Bottom of the lowest band, from local energies, in a centred rectangular lattice with plane group cm

A particle in the infinite continuum has H = −∇² + V, where

V = −0.8 C₁ + 0.4 C₂
C₁ = cos x sin y
C₂ = sin 2y

The coordinates are the phases bᵢ·r of the conventional cell's reciprocal basis, so ∇² = ∂x² + 0.5∂y², with energies in units of ħ²b₁²/2m. Reciprocal vectors G = (h, j) have integer entries with h + j even, and |G|² = h² + 0.5j². Bound the least energy E₀, which is measured from V's mean.

Bounds are rounded outwards (lower ones down, upper ones up). Percentages come from the printed numbers.

Term by term V ≥ −(0.8×1 + 0.4×1) = −1.2, and subdividing the cell proves V ≥ v = −1.04. To improve on E₀ ≥ −1.04, write H = (∇ + ∇S)†·(∇ + ∇S) + ε, with S real and periodic. Here ε = V + ∇²S − |∇S|² is the local energy of exp(−S). The first term is nonnegative and annihilates exp(−S), so min ε ≤ E₀ ≤ max ε (Barta).

Build S from C₁ and C₂. Each symmetrized wave C below has −∇²C = tC, so its coefficient in ∇Cᵢ·∇Cⱼ is that in CᵢCⱼ times (tᵢ + tⱼ − t)/2.

wave | t | size at most
C₁ | 1.5 | 1
C₂ | 2 | 1
C₃ = cos x cos y | 1.5 | 1
C₄ = cos 2y | 2 | 1
C₅ = cos 2x | 4 | 1
C₆ = cos x cos 3y | 5.5 | 1
C₇ = cos 2x cos 2y | 6 | 1
C₈ = cos 4y | 8 | 1

C₁² = 1/4 − (1/4) C₄ + (1/4) C₅ − (1/4) C₇, so |∇C₁|² = 3/8 − (1/8) C₄ − (1/8) C₅ + (3/8) C₇
C₁C₂ = (1/2) C₃ − (1/2) C₆, so ∇C₁·∇C₂ = (1/2) C₃ + (1/2) C₆
C₂² = 1/2 − (1/2) C₈, so |∇C₂|² = 1 + C₈

For S = s₁C₁ + s₂C₂, ε has mean −0.375 s₁² − s₂², and its terms include C₁ times −0.8 − 1.5 s₁ and C₂ times 0.4 − 2 s₂.

The coefficients −8/15 and 0.2 would make ∇²S cancel V. Tuned for a term-by-term estimate, S = −0.53 C₁ + 0.2 C₂ gives
ε = −0.1453375 − 0.005 C₁ + 0.106 C₃ + 0.0351125 C₄ + 0.0351125 C₅ + 0.106 C₆ − 0.1053375 C₇ − 0.04 C₈.
The waves add up to at most 0.4326 in size, so E₀ ≥ −0.578.

Tuned for the true minimum, S = −0.37 C₁ + 0.17 C₂ gives
ε = −0.0802375 − 0.245 C₁ + 0.06 C₂ + 0.0629 C₃ + 0.0171125 C₄ + 0.0171125 C₅ + 0.0629 C₆ − 0.0513375 C₇ − 0.0289 C₈.
At (0, π/2), ε ≈ −0.303, and subdivision proves −0.308 ≤ ε ≤ 0.27 everywhere.

Since min ε is concave in S, it can be maximized numerically, and then proved by subdivision. The listed waves join S in order of their terms' sizes in the last ε above. The shortfall is measured from the upper end of −0.14501 ≤ E₀ ≤ −0.14500, which Ritz's method and a Schur complement give in 485 fully symmetric functions (the ground state is positive, so it has that symmetry).

waves in S | rounded coefficients of C₁, C₂ | E₀ ≥ | relative shortfall | time
C₁ and C₂ | −0.37, 0.17 | −0.308 | 112% | 21 ms
+ C₃, C₆ | −0.43, 0.18 | −0.279 | 92% | 40 ms
+ C₄, C₅, C₇, C₈ | −0.49, 0.19 | −0.173 | 19% | 40 ms
+ 8 more from the previous row's ε | −0.51, 0.19 | −0.158 | 9.0% | 0.1 s
+ 16 more from the previous row's ε | −0.51, 0.20 | −0.1533 | 5.7% | 0.4 s

Add one wave to C₁ and C₂ and optimize again. C₃ with a rounded coefficient of 0.024 gives E₀ ≥ −0.279 (removing 18% of the shortfall), C₄ with −0.0087 gives −0.295 (8.0%), C₅ with −0.0047 gives −0.294 (8.6%), C₆ with 0.0078 gives −0.279 (18%), C₇ with −0.015 gives −0.249 (36%) and C₈ with −0.011 gives −0.266 (26%).

Second-order perturbation theory gives −0.8²×(1/4)/1.5 − 0.4²×(1/2)/2 ≈ −0.146667, which is provably too low, by about 1.1% of |E₀|.